Proving Temple's hypothesis for ¹A₁′, ³E₁′ and ¹E₁′ in two electrons on six charges 3/2 (centred pentagon, R = 1.5 bohr)

Two electrons move in the continuum around fixed point charges: X(2), X(3), X(4), X(5) and X(6) go round a regular pentagon, at a distance R from X(1) at its centre, where R = 1.5. In atomic units Ĥ = h₁ + h₂ + 1/r₁₂, with h = −∇²/2 − (3/2)/r_X(1) − (3/2)/r_X(2) − (3/2)/r_X(3) − (3/2)/r_X(4) − (3/2)/r_X(5) − (3/2)/r_X(6). Energies omit the Coulomb energy among the centres, 5·(9/4)/1.5 + 5·(9/4)/1.7633 + 5·(9/4)/2.8532 ≈ 17.823. The point group is D5h, with X(1) at (0, 0, 0) and X(2) at (1.50, 0, 0) and the others placed by symmetry. In each of the sectors ¹A₁′ (totally symmetric), ³E₁′ (transforming like x) and ¹E₁′, the levels are E₀ ≤ E₁ ≤ …, with each multiplet counted once. How much repulsion must a bound on E₁ keep for Temple's inequality to bound E₀?

Bounds are rounded outwards (lower ones and ρ down, upper ones up). Gaps and widths come from the printed numbers, and the gaps are rounded up.

For a normalized ψ of K symmetrized correlated Gaussians, λ = ⟨Ĥ⟩ is an upper bound and r = (Ĥ − λ)ψ is the residual. If λ < ρ ≤ E₁, then (Ĥ − E₀)(Ĥ − ρ) ≥ 0, which gives Temple's E₀ ≥ λ − ‖r‖²/(ρ − λ). Even with half its kinetic energy, h is certified to stay above −7.8. So with T the electrons' kinetic energy and any s > 0, Ĥ + c ≥ (T + s)/2 for c = 15.6 + s/2. Dividing the product by Ĥ + c discounts the residual's short wavelengths, and gives the weighted bound E₀ ≥ λ − μ(ρ + c)/(ρ − λ) for a certified μ ≥ 2⟨r|(T + s)⁻¹|r⟩. Both norms are rounded up far enough to cover the rounding of λ.

The states of h below −2.65 are counted by the eigenvalues above 1 of its Birman–Schwinger kernel. Expanding that in 1224 Sturmians, with a bound on the rest, shows that eigenvalue number 15 is at most 0.951, so there are only 14: 3×a₁′ + 2×e₁′ + 2×e₂′ + a₂″ + e₁″. Gaussian orbitals |i⟩ approximate those, and a₂″ + e₁′ + a₁′ + e₁″ + e₂′ more, marked °, allow for correlation. Bounds on their residuals prove h ≥ Σ eᵢ|i⟩⟨i| − 2.65(1 − P), where P projects on all 22. These are the main ones used below, with their radius about the centre of charge, their mean inverse distance from each kind of centre (which shows where they sit) and their e:

orbital | √⟨r²⟩ | ⟨1/r_X(1)⟩ | ⟨1/r_X(2)⟩ | e
1a₁′ | 1.02 | 1.55 | 0.69 | −6.148
1e₁′ | 1.51 | 0.78 | 0.74 | −5.001
2a₁′ | 1.62 | 1.19 | 0.69 | −4.230
1e₂′ | 1.73 | 0.65 | 0.76 | −4.127
3a₁′ | 2.1 | 0.60 | 0.47 | −2.952
2e₁′ | 2.4 | 0.63 | 0.50 | −2.790
4a₁′° | 2.0 | 1.37 | 0.54 | −1.992

Without repulsion a configuration has its bare energy, the sum of its e. A state with an electron outside P is only known to lie above −6.148 − 2.65 = −8.798, a ceiling on every bound from these orbitals. Bazley's projection restores part of the repulsion: by Cauchy–Schwarz, 1/r₁₂ is at least the operator that is (Q r₁₂ Q)⁻¹ on a set Q of configurations and 0 elsewhere, so that replacement lowers every level. A bound is set either by an eigenvalue of the matrix inside Q or by something left outside. Q starts from the lowest two configurations. Each later step adds the lowest one outside if that holds the bound down, and otherwise the one that gains most at that step. The first few give a certificate: with their bare energies D on a diagonal and a rounded matrix M ≥ Q r₁₂ Q, completing squares in D + M⁻¹ − x leaves as many negative ones as there are eigenvalues below x. That is done with the exact M⁻¹ and shown rounded, without terms under 0.0005, and rounding M and x can leave it a little below the table's row for the same configurations. The conclusions use each table's last row, and not these short certificates. Each table also shows how far below λ the two bounds on E₀ fall with that ρ, rounded up.

¹A₁′ has 4·5/2 (a₁′⊗a₁′) + 3·4/2 (e₁′⊗e₁′) + 3·4/2 (e₂′⊗e₂′) + 2·3/2 (a₂″⊗a₂″) + 2·3/2 (e₁″⊗e₁″) = 28 configurations. With K = 64 (37 s), λ = −11.392466, ‖r‖² = 0.206, s = 2, c = 16.6 and μ = 8.09×10⁻⁵.

added to Q | its bare energy | ρ set by | ρ | ρ − λ | Temple gap | weighted gap
nothing |  | 1a₁′ 2a₁′ | −10.378 | 1.014466 | 0.204 | 0.000497
(1a₁′)² | −6.148 − 6.148 = −12.296 | 1a₁′ 2a₁′ | −10.378 | 1.014466 | 0.204 | 0.000497
1a₁′ 2a₁′ | −6.148 − 4.230 = −10.378 | (1e₁′)² | −10.002 | 1.390466 | 0.149 | 0.000384
(1e₁′)² | −5.001 − 5.001 = −10.002 | Q's matrix | −9.729 | 1.663466 | 0.124 | 0.000335
(2a₁′)² | −4.230 − 4.230 = −8.460 | Q's matrix | −9.707 | 1.685466 | 0.123 | 0.000331
1a₁′ 4a₁′° | −6.148 − 1.992 = −8.140 | Q's matrix | −9.690 | 1.702466 | 0.122 | 0.000329
1e₁′ 2e₁′ | −5.001 − 2.790 = −7.791 | Q's matrix | −9.681 | 1.711466 | 0.121 | 0.000328
all 28 |  | Q's matrix | −9.655 | 1.737466 | 0.119 | 0.000324

Dropping the repulsion already gives ρ > λ. For the first three, with x = −9.73:

rows of M | rows of M⁻¹, to four decimals | diagonal of D + M⁻¹ − x
1.317  −0.424  0.334 | 0.8447  0.1843  −0.1029 | −1.7213
−0.424  1.680  −0.472 | 0.1843  0.6802  0.1368 | 0.0322
0.334  −0.472  1.897 | −0.1029  0.1368  0.5793 | 0.3073

The quadratic form is about −1.721(v₁ − 0.107v₂ + 0.060v₃)² + 0.313(v₃ + 0.401v₂)² + 0.0014v₂². Outside Q nothing is below 1a₁′ 3a₁′ at −9.100, so E₁ ≥ −9.73, against the table's −9.729.

³E₁′ has 4·3 (a₁′⊗e₁′) + 3·3 (e₁′⊗e₂′) + 3·2/2 (e₂′⊗e₂′) + 2·2 (a₂″⊗e₁″) = 28 configurations. With K = 128 (140 s), λ = −10.575966, ‖r‖² = 0.102, s = 2, c = 16.6 and μ = 2.68×10⁻⁵.

added to Q | its bare energy | ρ set by | ρ | ρ − λ | Temple gap | weighted gap
nothing |  | 1e₁′ 2a₁′ | −9.231 | 1.344966 | 0.0759 | 0.000147
1a₁′ 1e₁′ | −6.148 − 5.001 = −11.149 | 1e₁′ 2a₁′ | −9.231 | 1.344966 | 0.0759 | 0.000147
1e₁′ 2a₁′ | −5.001 − 4.230 = −9.231 | 1e₁′ 1e₂′ | −9.128 | 1.447966 | 0.0705 | 0.000139
1e₁′ 1e₂′ | −5.001 − 4.127 = −9.128 | 1a₁′ 2e₁′ | −8.938 | 1.637966 | 0.0623 | 0.000126
1a₁′ 2e₁′ | −6.148 − 2.790 = −8.938 | ceiling | −8.798 | 1.777966 | 0.0574 | 0.000118

Dropping the repulsion already gives ρ > λ. For the first three, with x = −8.779:

rows of M | rows of M⁻¹, to four decimals | diagonal of D + M⁻¹ − x
1.929  −0.448  −0.285 | 0.5506  0.1004  0.0599 | −1.8194
−0.448  2.289  0.282 | 0.1004  0.4624  −0.0474 | 0.0104
−0.285  0.282  2.147 | 0.0599  −0.0474  0.4799 | 0.1309

The quadratic form is about −1.819(v₁ − 0.055v₂ − 0.033v₃)² + 0.133(v₃ − 0.332v₂)² + 0.0013v₂². Outside Q nothing is below 1a₁′ 2e₁′ at −8.938, so E₁ ≥ −8.938.

¹E₁′ has 4·3 (a₁′⊗e₁′) + 3·3 (e₁′⊗e₂′) + 3·4/2 (e₂′⊗e₂′) + 2·2 (a₂″⊗e₁″) = 31 configurations. With K = 128 (120 s), λ = −10.346516, ‖r‖² = 0.114, s = 2, c = 16.6 and μ = 4.09×10⁻⁵.

added to Q | its bare energy | ρ set by | ρ | ρ − λ | Temple gap | weighted gap
nothing |  | 1e₁′ 2a₁′ | −9.231 | 1.115516 | 0.103 | 0.000271
1a₁′ 1e₁′ | −6.148 − 5.001 = −11.149 | 1e₁′ 2a₁′ | −9.231 | 1.115516 | 0.103 | 0.000271
1e₁′ 2a₁′ | −5.001 − 4.230 = −9.231 | 1e₁′ 1e₂′ | −9.128 | 1.218516 | 0.0936 | 0.000251
1e₁′ 1e₂′ | −5.001 − 4.127 = −9.128 | 1a₁′ 2e₁′ | −8.938 | 1.408516 | 0.0810 | 0.000223
1a₁′ 2e₁′ | −6.148 − 2.790 = −8.938 | ceiling | −8.798 | 1.548516 | 0.0737 | 0.000207

Dropping the repulsion already gives ρ > λ. For the first three, with x = −8.742:

rows of M | rows of M⁻¹, to four decimals | diagonal of D + M⁻¹ − x
1.457  −0.024  −0.367 | 0.7211  0.0405  0.1354 | −1.6859
−0.024  1.774  −0.403 | 0.0405  0.5920  0.1221 | 0.1030
−0.367  −0.403  2.075 | 0.1354  0.1221  0.5296 | 0.1436

The quadratic form is about −1.686(v₁ − 0.024v₂ − 0.080v₃)² + 0.154(v₃ + 0.812v₂)² + 0.0022v₂². Outside Q nothing is below 1a₁′ 2e₁′ at −8.938, so E₁ ≥ −8.938.

Below, E₀ is enclosed by λ and the smallest gap. Separate Ritz calculations bound E₁ from above. The width of E₀'s enclosure is given relative to the ionization energy (the ion's ground energy, from a separate trial function, less this level's upper bound: −6.148 + 11.392 = 5.244 for ¹A₁′, −6.148 + 10.575 = 4.427 for ³E₁′, −6.148 + 10.346 = 4.198 for ¹E₁′).

sector | leading configurations of E₀ → E₁ (uncertified) | E₀ | width | E₁ | E₁ − E₀
¹A₁′ | (1a₁′)² (96%) → 1a₁′ 2a₁′ (72%) | [−11.392790, −11.392466] | 0.0062% | [−9.655, −9.564] | [1.737, 1.829]
³E₁′ | 1a₁′ 1e₁′ (99%) → not identified | [−10.576084, −10.575966] | 0.0027% | [−8.798, −8.710] | [1.777, 1.867]
¹E₁′ | 1a₁′ 1e₁′ (97%) → not identified | [−10.346723, −10.346516] | 0.0049% | [−8.798, −8.701] | [1.548, 1.646]

The second Ritz value of ψ's Gaussians, −9.526 in ¹A₁′, −8.707 in ³E₁′ and −8.677 in ¹E₁′, is above E₁ and would be a false ρ. The lowest triplet is ³E₁′, as the same methods give ³A₁′ ≥ −9.806, ³E₂′ ≥ −9.726, ³A₂″ ≥ −9.486 and at least −9.473 in every other sector.